Masses 1, 1 and 10 with charges 2, 2 and 1 in a 2D trap, at coupling 0.2

In the 2D continuum (ħ = 1), with no exchange symmetry imposed,
H = p₁²/2 + p₂²/2 + p₃²/20 + r₁² + r₂² + r₃²/2 + 0.8/r₁₂ + 0.4/r₁₃ + 0.4/r₂₃.
Bound the lowest energy E.

Final and intermediate bounds are rounded outwards (lower ones down, upper ones up), with their coefficients rounded in the safe direction. Gaps come from the printed bounds.

1. No repulsion. Dropping the positive repulsion leaves independent oscillators, so E ≥ (√2 + √2 + √10/10) ≥ 3.144.

2. Tangents. By convexity in r², g/r ≥ 3g/(2d) − gr²/(2d³):
d = 1.4: 0.8/r₁₂ ≥ 0.8571 − 0.292r₁₂²/2
d = 1.2: 0.4/r₁₃ ≥ 0.5 − 0.232r₁₃²/2
d = 1.2: 0.4/r₂₃ ≥ 0.5 − 0.232r₂₃²/2
The potential is then at least 1.8571 + Σ Kᵢⱼrᵢ·rⱼ/2, with K = [1.476, 0.292, 0.232; 0.292, 1.476, 0.232; 0.232, 0.232, 0.536].

3. A sum of squares. For symmetric B and the mass matrix M, Σ ‖(∇ⱼ + (Br)ⱼ)ψ‖²/(2mⱼ) ≥ 0 says that the kinetic energy plus r·BM⁻¹Br/2 is at least Σ Bᵢᵢ/mᵢ. B = [1.2, 0.12, 0.15; 0.12, 1.2, 0.15; 0.15, 0.15, 2.2] leaves
K − BM⁻¹B = [0.01935, 0.00175, 0.001; 0.00175, 0.01935, 0.001; 0.001, 0.001, 0.007],
which is diagonally dominant, hence nonnegative. Dropping it, E ≥ 1.8571 + (1.2 + 1.2 + 2.2/10) ≥ 4.477.

4. A Gaussian trial state. In exp(−r·Cr/20), ⟨pᵢ²⟩ = Cᵢᵢ/10, and each Cartesian component has the covariance 5C⁻¹. A component of rᵢⱼ has the variance σ² = 5(C⁻¹ᵢᵢ + C⁻¹ⱼⱼ − 2C⁻¹ᵢⱼ), and ⟨1/rᵢⱼ⟩ = √(π/2)/σ. Take C = [11, 2, 2; 2, 11, 2; 2, 2, 17], whose leading minors are 11, 117, 1917, with C⁻¹ = [183, −30, −18; −30, 183, −18; −18, −18, 117]/1917.
Kinetic energy: 0.05(11 + 11 + 17/10) = 1.185
Trap: 5(2·183 + 2·183 + 117)/1917 ≤ 2.2144
Repulsion: √(191.7π)·(0.8/√426 + 0.4/√336 + 0.4/√336) ≤ 2.0223
So E ≤ 1.185 + 2.2144 + 2.0223 ≤ 5.422.

Result: 4.477 ≤ E ≤ 5.422. The gap is 41.5% of the trial energy's rise above step 1, 2.278.

Second case. With no exchange symmetry imposed,
H = p₁²/2 + p₂²/2 + p₃²/20 + r₁² + r₂² + r₃²/2 + 4/r₁₂ + 2/r₁₃ + 2/r₂₃.

1. No repulsion. As in the last case.

2. Tangents. By convexity in r², g/r ≥ 3g/(2d) − gr²/(2d³):
d = 1.84: 4/r₁₂ ≥ 3.2608 − 0.643r₁₂²/2
d = 1.8: 2/r₁₃ ≥ 1.6666 − 0.343r₁₃²/2
d = 1.8: 2/r₂₃ ≥ 1.6666 − 0.343r₂₃²/2
The potential is then at least 6.594 + Σ Kᵢⱼrᵢ·rⱼ/2, with K = [1.014, 0.643, 0.343; 0.643, 1.014, 0.343; 0.343, 0.343, 0.314].

3. A sum of squares. B = [0.94, 0.34, 0.24; 0.34, 0.94, 0.24; 0.24, 0.24, 1.39] leaves
K − BM⁻¹B = [0.00904, −0.00196, 0.00244; −0.00196, 0.00904, 0.00244; 0.00244, 0.00244, 0.00559],
which is diagonally dominant, hence nonnegative. Dropping it, E ≥ 6.594 + (0.94 + 0.94 + 1.39/10) = 8.613.

4. A Gaussian trial state. Take C = [8, 4, 3; 4, 8, 3; 3, 3, 11], whose leading minors are 8, 48, 456, with C⁻¹ = [79, −35, −12; −35, 79, −12; −12, −12, 48]/456.
Kinetic energy: 0.05(8 + 8 + 11/10) = 0.855
Trap: 5(2·79 + 2·79 + 48)/456 ≤ 3.9913
Repulsion: √(45.6π)·(4/√228 + 2/√151 + 2/√151) ≤ 7.0668
So E ≤ 0.855 + 3.9913 + 7.0668 ≤ 11.914.

Result: 8.613 ≤ E ≤ 11.914. The gap is 37.6% of the trial energy's rise above step 1, 8.77.